TM gap above band 4 of a square photonic crystal of round rods, with plane group p4mm

Light in the plane of an infinite crystal obeys −∇²E = (2πν)² εE, for the field perpendicular to the plane, where ν is 1 over the vacuum wavelength. The cell is spanned by perpendicular vectors of length 1. With centres in fractional coordinates, ε = 12 in a disc of radius 0.06 centred at (1/2, 1/2); ε = 12 in discs of radius 0.13 centred at (1/4, 1/4), (1/4, 3/4), (3/4, 1/4) and (3/4, 3/4); and ε = 2 elsewhere. Bound max ν₄(k) and min ν₅(k) over the Brillouin zone.

Bounds, including that on |k|, are rounded outwards (lower ones down, upper ones up). So are the percentages that bound gap/midgap, which come from the printed bounds on ν.

Wave vectors are listed in the reciprocal basis, so exp(2πi G·r) is periodic for integers G = (h, j), and |G|² = h² + j². The discs fill f = π×0.06² ≈ 0.01131 and 4×π×0.13² ≈ 0.2124 of the cell. So ε has mean 4.237 and Fourier coefficients 10 × Σ f F S, where F = 2J₁(x)/x at x = 2π|G| × radius, and S is the mean of exp(−2πi G·r) over the centres. These are the first few, with each entry calculated from unrounded values:

G | G² | x | F | S | coefficient
(1, 0) | 1 | 0.38, 0.82 | 0.982, 0.919 | −1, 0 | −0.111
(1, 1) | 2 | 0.53, 1.16 | 0.965, 0.842 | 1, 0 | 0.109
(2, 0) | 4 | 0.75, 1.63 | 0.931, 0.702 | 1, −1 | −1.385
(2, 1) | 5 | 0.84, 1.83 | 0.914, 0.637 | −1, 0 | −0.103
(2, 2) | 8 | 1.07, 2.31 | 0.864, 0.466 | 1, 1 | 1.087
(3, 0) | 9 | 1.13, 2.45 | 0.848, 0.415 | −1, 0 | −0.096
(3, 1) | 10 | 1.19, 2.58 | 0.833, 0.368 | 1, 0 | 0.094

Write [g] for a function's matrix in the kept plane waves. Ritz's method, with [ε], gives upper bounds. By Cauchy–Schwarz, multiplication by a positive g is at least the operator that is [1/g]⁻¹ on those waves and 0 on the rest. Apply that to g = c − ε, with a constant c > 12. The omitted waves then decouple and see ε = c. So replacing [ε] by c − [1/g]⁻¹ gives lower bounds, so long as each omitted wave has |k + G|² ≥ cν².

Symmetry and time reversal leave 1/8 of the zone, a triangle with corners Γ = (0, 0), X = (1/2, 0) and M = (1/2, 1/2). There |k| ≤ 0.70711, so c = (least omitted |G| − 0.70711)²/0.69², rounded down, serves up to ν = 0.69. Where a coarse search puts the edges:

waves | next G² | c | ν₄ at Γ | ν₅ at Γ | time
13 | 5 | 4.91 | ≤ 0.498, no lower bound | ≤ 0.563, no lower bound | 2 ms
45 | 16 | 22.7 | [0.472, 0.484] | [0.518, 0.552] | 9 ms
137 | 45 | 75.6 | [0.4812, 0.4834] | [0.5438, 0.5478] | 35 ms
349 | 113 | 206 | [0.48267, 0.48307] | [0.54637, 0.54717] | 0.3 s

With 349 waves, the symmetry points and corners have:

k | vacuum ν² | ν₄ | ν₅
Γ | 0, 1 (×4) | [0.482, 0.484] | [0.546, 0.548]
X | 1/4 (×2), 5/4 (×4) | [0.436, 0.437] | [0.599, 0.601]
M | 1/2 (×4), 5/2 (×8) | [0.330, 0.331] | [0.646, 0.647]

The quadratic form is convex in k. So on a triangle, the top Ritz value in the centre's four lowest states is greatest at a corner, and bounds ν₄ from above. Five triangles give ν₄ ≤ 0.4865:

corners | its ν there
Γ, (1/8, 0), (1/8, 1/8) | 0.4865, 0.4803, 0.4779
(1/8, 0), (1/4, 0), (1/8, 1/8) | 0.4804, 0.4707, 0.4775
(1/8, 1/8), (1/4, 0), (1/4, 1/4) | 0.4765, 0.4752, 0.4531
(1/4, 0), X, (1/4, 1/4) | 0.4741, 0.4464, 0.4570
(1/4, 1/4), X, M | 0.4506, 0.4748, 0.3526

For ν₅, take the lower-bound form, replace it by its tangent in k at the centre, and add a large penalty, of rank four, on its own four lowest states there. The least eigenvalue is then at most ν₅², and concave in k, so it's least at a corner. Five triangles give ν₅ ≥ 0.5402:

corners | its ν there
Γ, (1/8, 0), (1/8, 1/8) | 0.5402, 0.5528, 0.5595
(1/8, 0), (1/4, 0), (1/8, 1/8) | 0.5531, 0.5682, 0.5596
(1/8, 1/8), (1/4, 0), (1/4, 1/4) | 0.5620, 0.5589, 0.5962
(1/4, 0), X, (1/4, 1/4) | 0.5647, 0.5883, 0.5878
(1/4, 1/4), X, M | 0.5961, 0.5649, 0.6324

Now bisect the worst cell repeatedly, each half keeping its parent's bound if that is better.

triangles | max ν₄ ≤ | min ν₅ ≥ | gap/midgap ≥ | time
1 + 1 | 0.5335 | 0.4864 | not proved | 74 ms
5 + 5 | 0.4865 | 0.5402 | 10.4% | 0.4 s
20 + 20 | 0.4831 | 0.5463 | 12.2% | 2.0 s

So 0.4831 < ν < 0.5463 has no TM mode. Conversely ν₄ ≥ 0.48267 at Γ and ν₅ ≤ 0.54717 there too, which encloses both edges and limits the ratio to 12.6%. Before rounding, the cutoff's uncertainty in those two levels makes up nearly all of the enclosures' combined width. Those two Ritz states hold 93% and 55% of their electric energy where ε = 12.

TE modes fill this gap: band 4 runs from below 0.428 at M to above 0.625 at X.

With 145 waves and other sizes:

radius | max ν₄ | min ν₅
0.045, 0.115 | [0.506, 0.511] | [0.591, 0.598]
0.055, 0.125 | [0.488, 0.492] | [0.558, 0.565]
0.065, 0.135 | [0.473, 0.476] | [0.526, 0.532]
0.075, 0.145 | [0.460, 0.463] | [0.495, 0.501]

Raising ε anywhere lowers every frequency, so 0.492 < ν < 0.526 stays free of TM modes even if each radius errs independently by up to 0.005.